Bosons with attraction between neighbours on the three-leg ladder at filling 1

Each site of the infinite three-leg ladder (A sites on the middle leg, B sites on the outer two) holds any number of bosons, n = b†b. An A site (1/3 of all) has 2 middle bonds and 2 rung bonds, and a B site has 2 outer bonds and 1 rung bond.
H = −Σ_middle K_ij − ½ Σ_outer K_ij − Σ_rung K_ij − (2/3) Σ_middle n_i n_j − (1/3) Σ_outer n_i n_j − (2/3) Σ_rung n_i n_j + Σ u_i, with K_ij = b_i†b_j + h.c. and u = 10n(n − 1).
Bound e, the lowest energy per site at mean density ⟨n⟩ = 1.

Bounds and percentage ranges are rounded outwards (lower ends down, upper ends up). Gaps and other percentages come from the printed numbers.

Anderson's bound writes H as a sum of overlapping cluster Hamiltonians h, each at least its lowest level. A chemical potential handles the density: replacing u by v = u − 10n shifts e by −10. Each h conserves N = Σ n, so small N can be diagonalized (levels at or near the minimum are rounded down, to certified floors). For the tail of large N, h is bounded by a sum of one-site floors, since ±K_ij ≤ n_i + n_j, and 2n_i n_j ≤ n_i² + n_j².
A middle bond has h = −K₁₂ − (2/3)n₁n₂ + ¼(v₁ + v₂). On |1, 1⟩, |2, 0⟩ (symmetrized) it is [−17/3, −2; −2, 0]. For N = 0…4 the lowest levels are 0, −3.5, −6.3015, −6.055, −4.339. For whole n the floor is (13/6)n² − 6n ≥ 5n − 13.5 on each end, so h ≥ 5N − 27, which is at least −2 from N = 5 on.
An outer bond has h = −½K₁₂ − (1/3)n₁n₂ + ¼(v₁ + v₂). On |1, 1⟩, |2, 0⟩ (symmetrized) it is [−16/3, −1; −1, 0]. For N = 0…2 the lowest levels are 0, −3, −5.5147. For whole n the floor is (7/3)n² − 5.5n ≥ n − 25/6 on each end, so h ≥ N − 25/3, which is at least −5.3334 from N = 3 on.
A rung bond, from A to B, has h = −K₁₂ − (2/3)n₁n₂ + ¼v₁ + ½v₂. On |0, 2⟩, |1, 1⟩, |2, 0⟩ it is [0, −√2, 0; −√2, −49/6, −√2; 0, −√2, 0]. For N = 0…3 the lowest levels are 0, −5.351, −8.6302, −7.625. For whole n the floor is (13/6)n² − 6n ≥ 3n − 28/3 on A and (14/3)n² − 11n ≥ 3n − 28/3 on B, so h ≥ 3N − 56/3, which is at least −6.6667 from N = 4 on.
So e ≥ 10 + 1/3 × (−6.3015) + 2/3 × (−5.5147) + 2/3 × (−8.6302) ≥ −1.531.

For the star of bonds around an A site, let h be 0.89u − 6.83n at the centre, plus the mean of 0.1u − 0.82n − K − (2/3)n n_centre over its 2 middle neighbours, plus the mean of 0.48u − 3.18n − 1.3K − (4/3)n n_centre over its 2 rung neighbours. For N = 0…9 the lowest levels are 0, −7.06, −9.507, −11.714, −12.624, −13.383, −13.392, −13.144, −12.307, −11.154, and none is below −9.619 from there to N = 12. For whole n the floor is 7.9n² − 18.03n ≥ 1.8n − 11.93 on the centre, (1/3)n² − 1.41n ≥ 1.8n − 463/60 on each of 2 tips and (31/15)n² − 4.64n ≥ 1.8n − 346/75 on each of 2 tips, so h ≥ 1.8N − 36.59, which is at least −13.19 from N = 13 on.
For the star of bonds around a B site, let h be 0.65u − 5.44n at the centre, plus the mean of 0.11u − 0.49n − 0.5K − (1/3)n n_centre over its 2 outer neighbours, plus 0.005u + 0.065n − 0.35K for its rung neighbour. For N = 0…7 the lowest levels are 0, −5.486, −5.951, −6.362, −6.3622, −6.263, −6.068, −5.779, and none is below −5.403 from there to N = 13. For whole n the floor is (19/3)n² − 12.79n ≥ 0.45n − 518/75 on the centre, (7/15)n² − 1.045n ≥ 0.45n − 337/300 on each of 2 tips and 0.05n² − 0.335n ≥ 0.45n − 3.08 on one tip, so h ≥ 0.45N − 367/30, which is at least −5.9334 from N = 14 on.
The stars add up to H with u replaced by u − 7.52n, so e ≥ 7.52 + 1/3 × (−13.392) + 2/3 × (−6.3622) ≥ −1.186.

Trial states bound e from above. The best Gutzwiller product of one-site states that was found has n = 1. On-site energy 0, neighbours' interaction −0.8889 and hopping 0 give e ≤ −0.888. Products of clusters of 2 sites, holding 1/4 of the outer bonds and 1/2 of the rung bonds, give −0.961. A pair gas starts from n = 1 everywhere, with energy −0.889. Exciting a bond to (|2, 0⟩ + |0, 2⟩)/√2 costs Δ = 62/3, 61/3 and 62/3, with matrix element τ = 2, 1 and 2 on middle, outer and rung bonds. Let ψ be the square root of a distribution that excites disjoint bonds with weight y² each, y = 0.091, 0.048 and 0.093. As ψ ≥ 0 and no off-diagonal element of H is positive, other hops can be dropped, and a bond that is excited with probability w adds at most w(Δ − 2τ/y). The monomer–dimer recursion gives w ≥ 0.007815, 0.002250 and 0.008331. With 1/3, 2/3 and 2/3 bonds per site that adds at most −0.216, so e ≤ −1.105. Matrix-product states of bond dimension 2, 4, 8 and 12 give −0.999, −1.101, −1.122 and −1.123.

In the table, a cluster's bonds first have equal weights within a class, each with its share of its ends. Then each u, n, K_ij and n_i n_j gets its own weight. The chemical potential is optimized for every entry. Sectors up to the listed N (lower for a row's smaller clusters) are certified one by one, on symmetric states, which hold the lowest level by Perron–Frobenius. Gaps from the reweighted bounds to −1.123 are relative to T = 0.487, the size of the hopping energy in the matrix-product state.
clusters | sites | N ≤ | states in the largest sector | e ≥ (equal) | e ≥ (reweighted) | gap | seconds
bonds | 2, 2, 2 | 24 | 25 | −1.531 | −1.507 | 79% | 0.3
4-rings | 4 | 10 | 146 | −1.261 | −1.261 | 28% | 0.1
stars | 5, 4 | 16 | 1485 | −1.236 | −1.183 | 12% | 2
two 4-rings on one bond | 6, 6 | 15 | 7872 | −1.210 | −1.181 | 12% | 4
sections 2 sites long | 6 | 15 | 3936 | −1.221 | −1.221 | 20% | 0.4

Once averaged over the lattice's symmetries, a state has the same ⟨n⟩, ⟨u⟩ and ⟨K⟩ throughout each class, and reweighting exploits that. The optimum of the equally weighted two 4-rings on one bond has these uncertified averages:
part | averages | its best share of the class's u or K
α: 2 A sites of degree 2 | ⟨n⟩ = 1.00, ⟨u⟩ = 0.44 | 0.13
β: 1 A site of degree 3 | ⟨n⟩ = 1.01, ⟨u⟩ = 0.71 | 0.68
γ: 2 B sites of degree 2 | ⟨n⟩ = 1.00, ⟨u⟩ = 0.23 | 0.13
δ: 1 B site of degree 3 | ⟨n⟩ = 1.00, ⟨u⟩ = 0.24 | 0.83
2 middle bonds α–β | ⟨K⟩ = 0.67 | 0.84
2 rung bonds α–γ | ⟨K⟩ = 0.54 | 0.10
1 rung bond β–δ | ⟨K⟩ = 0.42 | 0.77
2 outer bonds δ–γ | ⟨K⟩ = 0.34 | 0.98
ε: 2 A sites of degree 3 | ⟨n⟩ = 1.00, ⟨u⟩ = 0.53 | 0.19
ζ: 4 B sites of degree 2 | ⟨n⟩ = 1.00, ⟨u⟩ = 0.22 | 0.04
1 middle bond ε–ε | ⟨K⟩ = 0.61 | 0.16
4 rung bonds ε–ζ | ⟨K⟩ = 0.48 | 0.13
2 outer bonds ζ–ζ | ⟨K⟩ = 0.40 | 0.02
After reweighting, ⟨u⟩ = 0.53 on A sites, ⟨u⟩ = 0.22 on B sites, ⟨K⟩ = 0.55 on middle bonds, ⟨K⟩ = 0.52 on rung bonds and ⟨K⟩ = 0.28 on outer bonds. Leaving the weights of n, of u or of the bonds unoptimized gives −1.195, −1.207 or −1.205. With all weights free, also making equivalent sites agree on every P(n) up to n = 4 adds nothing visible. Thus −1.181 ≤ e ≤ −1.123, and the Gutzwiller bound is too high by 48% to 61% of T.

With the hopping scaled by s, using reweighted stars:
s | e ≥ | Gutzwiller e ≤ | its largest |⟨b⟩|
1/4 | −0.905 | −0.888 | 0
1/2 | −0.954 | −0.888 | 0
3/4 | −1.044 | −0.888 | 0
5/4 | −1.375 (limited by the tail) | −0.905 | 0.43
3/2 | −1.625 (limited by the tail) | −1.048 | 0.67
2 | −2.292 | −1.623 | 0.84
As e is concave in s, the true hopping energy at s = 1 is at least (−1.625 + 1.123)/0.5 = −1.004 and at most (−1.123 + 0.954)/0.5 = −0.338.